Handy–Bessis bounds for the well 0.25x⁶ − 0.5x⁵ + 5x³

A particle on the whole line has H = ½p² + V, with V = 0.25x⁶ − 0.5x⁵ + 5x³ and ħ = m = 1. Bound the lowest level, E₀.

Bounds, including derived ones, are rounded outwards (lower ones down, upper ones up). Widths come from the printed numbers.

The lowest state has no node, so μₜ = ∫xᵗψ dx are the moments of a positive measure. For a test function h, (H − E)h = R with
  R = −0.5h″ + (0.25x⁶ − 0.5x⁵ + 5x³ − E)h.
At E = E₀, ∫Rψ dx = 0. Taking h = xᵗ gives
  0.25μₜ₊₆ − 0.5μₜ₊₅ + 5μₜ₊₃ − Eμₜ − 0.5t(t − 1)μₜ₋₂ = 0
With μ₀ = 1, in terms of E, μ₁, μ₂, μ₃, μ₄ and μ₅,
  μ₆ = 4E − 20μ₃ + 2μ₅
  μ₇ = 8E + 4Eμ₁ − 40μ₃ − 20μ₄ + 4μ₅
  μ₈ = 4 + 16E + 8Eμ₁ + 4Eμ₂ − 80μ₃ − 40μ₄ − 12μ₅
  μ₉ = 8 − 48E + 12μ₁ + 16Eμ₁ + 8Eμ₂ + 240μ₃ + 4Eμ₃ − 80μ₄ − 64μ₅

Their Hankel matrix must be positive. For instance,
  μ₄μ₆ − μ₅² = 4Eμ₄ − 20μ₃μ₄ + 2μ₄μ₅ − μ₅² ≥ 0
Where that fails, some h has R > 0, which the integral above forbids at E₀. At E = −10,
  h = x⁴ + 7x³ + 17x² + 17x + 6.7
  h″ = 12x² + 42x + 34
  R = 0.25x¹⁰ + 1.25x⁹ + 0.75x⁸ + 0.75x⁷ + 28.175x⁶ + 81.65x⁵ + 95x⁴ + 103.5x³ + 164x² + 149x + 50
R is positive, with minimum 0.084 at x ≈ −1.70. As h > 0 too, the local energy E + R/h exceeds E, and E₀ > −10 (Barta).
At E = −6.3,
  h = x⁸ + 8x⁷ + 23x⁶ + 28x⁵ + 16x⁴ + 17.5x³ + 27.4x² + 21x + 6.84
  h″ = 56x⁶ + 336x⁵ + 690x⁴ + 560x³ + 192x² + 105x + 54.8
  R = 0.25x¹⁴ + 1.5x¹³ + 1.75x¹² + 0.5x¹¹ + 30x¹⁰ + 111.375x⁹ + 144.4x⁸ + 121.95x⁷ + 195.61x⁶ + 141.98x⁵ − 139.2x⁴ − 135.55x³ + 76.62x² + 79.8x + 15.692
R is positive, with minimum 0.095 at x ≈ −1.31. Here h changes sign at x ≈ −2.25 and −0.942. Kept only where h < 0, so that hR < 0, the test function is a trial state of energy below E, so E₀ < −6.3.
The table has the best bounds found as more moments are used, each with an exactly checked h. Diagonalization guides the search for E. The interval's width is relative to the first excitation energy, E₁ − E₀ ≈ 6.11.

moments up to | matrix size | E₀ | width | seconds
x⁶ | 4 | ≥ −11.5 | — | 0.02
x⁸ | 5 | ≥ −11.5 | — | 0.03
x¹⁰ | 6 | ≥ −9.4 | — | 0.03
x¹² | 7 | [−8.9, −0.1] | 1.4 | 0.05
x¹⁴ | 8 | [−8.8, −6.7] | 0.34 | 0.05
x¹⁶ | 9 | [−8.08, −6.8] | 0.21 | 0.05
x²⁰ | 11 | [−7.86, −7.57] | 0.047 | 0.09
x²⁴ | 13 | [−7.693, −7.622] | 0.012 | 0.1
x²⁸ | 15 | [−7.675, −7.659] | 0.0026 | 0.2
x³² | 17 | [−7.6700, −7.6668] | 5.2×10⁻⁴ | 0.3
x⁴⁰ | 21 | [−7.66786, −7.66773] | 2.1×10⁻⁵ | 0.5

Any positive factor may multiply both the measure and the test function, which changes the recursion. With moments up to x²⁰, and factors scaled to the diagonalized state's size:

factor | E₀ | width
exp(−0.04x²) | [−7.85, −7.57] | 0.046
exp(−0.1x²) | [−7.84, −7.56] | 0.046
exp(−0.2x²) | [−7.80, −7.54] | 0.043
exp(−0.007x⁴) | [−7.83, −7.58] | 0.041
exp(−0.02x⁴) | [−7.78, −7.59] | 0.031
exp(−0.04x⁴) | [−7.714, −7.60] | 0.019

With the factor exp(−0.04x⁴),
  R = −0.5h″ + 0.16x³h′ + (0.2372x⁶ − 0.5x⁵ + 5x³ + 0.24x² − E)h
  0.2372μₜ₊₆ − 0.5μₜ₊₅ + 5μₜ₊₃ + 0.08(2t + 3)μₜ₊₂ − Eμₜ − 0.5t(t − 1)μₜ₋₂ = 0
At E = −8.5,
  h = x⁶ + 7x⁵ + 18.5x⁴ + 24x³ + 17.7x² + 8x + 2.2
  h′ = 6x⁵ + 35x⁴ + 74x³ + 72x² + 35.4x + 8
  h″ = 30x⁴ + 140x³ + 222x² + 144x + 35.4
  R = 0.2372x¹² + 1.1604x¹¹ + 0.8882x¹⁰ + 1.4428x⁹ + 28.39844x⁸ + 92.8276x⁷ + 141.30184x⁶ + 164.18x⁵ + 192.162x⁴ + 148.2x³ + 39.978x² − 4x + 1
R is positive, with minimum 0.088 at x ≈ −1.08. Also h > 0, so E₀ > −8.5.
At E = −6.6,
  h = x⁸ + 9x⁷ + 30x⁶ + 45x⁵ + 32x⁴ + 20x³ + 23x² + 19x + 6.53
  h′ = 8x⁷ + 63x⁶ + 180x⁵ + 225x⁴ + 128x³ + 60x² + 46x + 19
  h″ = 56x⁶ + 378x⁵ + 900x⁴ + 900x³ + 384x² + 120x + 46
  R = 0.2372x¹⁴ + 1.6348x¹³ + 2.616x¹² + 0.674x¹¹ + 31.6104x¹⁰ + 150.984x⁹ + 263.0556x⁸ + 259.2068x⁷ + 290.208916x⁶ + 234.135x⁵ − 130.92x⁴ − 277.75x³ − 38.6328x² + 65.4x + 20.098
R is positive, with minimum 0.060 at x ≈ −1.36. Here h changes sign at x ≈ −2.29 and −0.893, so E₀ < −6.6.

moments up to | E₀ with this factor | width | seconds
x⁶ | ≥ −11.1 | — | 0.02
x⁸ | [−10.5, 8.3] | 3.1 | 0.04
x¹⁰ | [−9.5, −3.7] | 0.95 | 0.04
x¹² | [−8.3, −4.1] | 0.69 | 0.04
x¹⁴ | [−8.2, −6.9] | 0.21 | 0.05
x¹⁶ | [−8.01, −7.48] | 0.087 | 0.06
x²⁰ | [−7.714, −7.60] | 0.019 | 0.09
x²⁴ | [−7.676, −7.656] | 0.0033 | 0.1
x²⁸ | [−7.6701, −7.6669] | 5.2×10⁻⁴ | 0.2
x³² | [−7.66793, −7.66743] | 8.2×10⁻⁵ | 0.2
x⁴⁰ | [−7.667797, −7.6677858] | 1.8×10⁻⁶ | 0.5

Let E* be the lowest level for V = 0.25x⁶ − 0.25x⁵ + 5x³. With test functions exp(−0.04x⁴) h,
  R = −0.5h″ + 0.16x³h′ + (0.2372x⁶ − 0.25x⁵ + 5x³ + 0.24x² − E)h
  0.2372μₜ₊₆ − 0.25μₜ₊₅ + 5μₜ₊₃ + 0.08(2t + 3)μₜ₊₂ − Eμₜ − 0.5t(t − 1)μₜ₋₂ = 0
  μ₆ = (2500E − 600μ₂ − 12500μ₃ + 625μ₅)/593
  μ₇ = (1562500E + 1482500Eμ₁ − 375000μ₂ − 8405500μ₃ − 7412500μ₄ + 390625μ₅)/351649
At E = −13,
  h = x⁶ + 8x⁵ + 24x⁴ + 34x³ + 24.3x² + 9x + 2.1
  h′ = 6x⁵ + 40x⁴ + 96x³ + 102x² + 48.6x + 9
  h″ = 30x⁴ + 160x³ + 288x² + 204x + 48.6
  R = 0.2372x¹² + 1.6476x¹¹ + 3.6928x¹⁰ + 7.0648x⁹ + 38.46396x⁸ + 124.3798x⁷ + 202.36812x⁶ + 249.455x⁵ + 355.608x⁴ + 376.1x³ + 172.404x² + 15x + 3
R is positive, with minimum 0.014 at x ≈ −1.90. Also h > 0, so E* > −13.
At E = −7,
  h = x⁴ + 4x³ + 5x² + 3x + 1
  h′ = 4x³ + 12x² + 10x + 3
  h″ = 12x² + 24x + 10
  R = 0.2372x¹⁰ + 0.6988x⁹ + 0.186x⁸ + 4.4616x⁷ + 20.3672x⁶ + 27.63x⁵ + 24.8x⁴ + 34.2x³ + 29.24x² + 9x + 2
R is positive, with minimum 0.37 at x ≈ −1.21. Here h changes sign at x ≈ −2.32 and −1.00, so E* < −7.
Moments up to x⁴⁰ put E* in [−12.1566476, −12.1566384], and E* − E₀ in [−4.4888618, −4.4888414].